The one-dimensional exponential model of H₃

Three electrons on a continuous line repel by w(r) = exp(−r/2), in atomic units. Fixed nuclei of charges 1, 1 and 1 at x = −3.25, 0.75 and 3.25 attract each with v(x) = −exp(−|x + 3.25|/2) − exp(−|x − 0.75|/2) − exp(−|x − 3.25|/2). E is the lowest quartet. Nuclear repulsion is not included.

Bounds, including those on v, orbital energies and Onsager's cost, are rounded outwards (lower ones down, upper ones up). Gaps come from the printed numbers.

Cutting the line at ±14 with Neumann conditions can only lower E, and v ≥ −0.007 outside. With one, two or three electrons out there, their repulsion dropped and the rest bounded as below, the energy is at least −1.786 − 0.007 = −1.793, −1.101 − 2 × 0.007 = −1.115 or −3 × 0.007 = −0.021. So a lower bound for |x| < 14 holds on the whole line, up to −1.793.

At the nuclei, v(−3.25) = −1 − exp(−2) − exp(−3.25) = −1.174, v(0.75) = −exp(−2) − 1 − exp(−1.25) = −1.422 and v(3.25) = −exp(−3.25) − exp(−1.25) − 1 = −1.325. Inside the cuts, orbitals 1 to 5 have energies of at least −1.101, −0.842, −0.705, −0.391, −0.206. Dropping w gives E ≥ −1.101 − 0.842 − 0.705 = −2.648.

Onsager: w is positive definite, so the three electrons with countercharges 0.7, 0.7 and 0.7 at −3.25, 0.75 and 3.25 have energy ≥ 0, self-terms included. In place of their repulsion, v becomes −0.3 exp(−|x + 3.25|/2) − 0.3 exp(−|x − 0.75|/2) − 0.3 exp(−|x − 3.25|/2), at a cost of ½(3 + 0.7² + 0.7² + 0.7²)w(0) + 0.49w(2.5) + 0.49w(4) + 0.49w(6.5) ≤ 2.461. The new levels inside the cuts give E ≥ −0.297 − 0.183 − 0.071 − 2.461 = −3.012, worse than dropping w.

A preliminary trial state gives E ≤ −2.13. Bazley's inequality w ≥ P[P(w + c)⁻¹P]⁻¹P − c holds for any projection P and shift c > 0. If P keeps the orbital products with energy under the cutoff −2.13 + 3c, all others stay at or above −2.13, and a finite matrix gives the bound. Projected singly, the pairs in the orbitals (1,2,3), even or odd under exchange, would trade means for harmonic means:
pair | number | ⟨w⟩ | 1/⟨1/(w + 0.05)⟩ − 0.05
(1,2) odd | 1 | 0.300 − 0.090 ≈ 0.210 | 0.138
(1,3) odd | 1 | 0.301 − 0.078 ≈ 0.223 | 0.144
(2,3) odd | 1 | 0.319 − 0.172 ≈ 0.147 | 0.074
First order is about −2.648 + 0.210 + 0.223 + 0.147 ≈ −2.068. The cutoff −1.98 keeps six quartets and gives −2.175. The best trial state's main configurations in the first eight orbitals have these uncertified weights.
orbitals | energy | in that matrix's lowest state | in the best trial state
(1,2,3) | −1.101 − 0.842 − 0.705 = −2.648 | 0.9218 | 0.8901
(1,3,4) | −1.101 − 0.705 − 0.391 = −2.197 | 0.0594 | 0.0646
(1,2,5) | −1.101 − 0.842 − 0.206 = −2.149 | 0.0182 | 0.0317
(2,3,4) | −0.842 − 0.705 − 0.391 = −1.938 | left out | 0.0059
(1,2,4) | −1.101 − 0.842 − 0.391 = −2.334 | under 0.0001 | 0.0013
(3,4,5) | −0.705 − 0.391 − 0.206 = −1.302 | left out | 0.0012
(2,3,5) | −0.842 − 0.705 − 0.206 = −1.753 | left out | 0.0008
all others | – | 0.0006 | 0.0044

Rayleigh–Ritz with walls at ±14 gives upper bounds, and gaps are relative to w's effect, 0.516.
c | cutoff | Neumann states | lower | upper | gap | time
0.05 | −1.98 | 6 | −2.175 | −2.121 | 10% | 70 ms
0.15 | −1.68 | 17 | −2.144 | −2.126 | 3.5% | 70 ms
0.3 | −1.23 | 43 | −2.1352 | −2.1301 | 0.99% | 0.10 s
0.7 | −0.03 | 252 | −2.13267 | −2.13212 | 0.11% | 0.18 s
1.5 | 2.37 | 1182 | −2.132349 | −2.132277 | 0.014% | 1.5 s
At the fixed cutoff −0.03, c = 0.035 gives −2.13385, c = 0.35 gives −2.13293, c = 0.7 gives −2.13267 and c = 0.77 gives only the omitted states' −0.03 − 3 × 0.77 = −2.34. Altogether −2.132349 ≤ E ≤ −2.132277.

Moving the three nuclei gives:
spacings | nuclear repulsion | that plus E
3, 1.5 | w(1.5) + w(3) + w(4.5) = 0.8009 | [−1.52515, −1.52467]
3.5, 2 | w(2) + w(3.5) + w(5.5) = 0.6056 | [−1.61671, −1.61637]
4, 2.5 | w(2.5) + w(4) + w(6.5) = 0.4606143 | [−1.671735, −1.671662]
4.5, 3 | w(3) + w(4.5) + w(7.5) = 0.3520 | [−1.70352, −1.70339]
5.5, 4 | w(4) + w(5.5) + w(9.5) = 0.2079 | [−1.72993, −1.72983]
The total falls at each step outwards.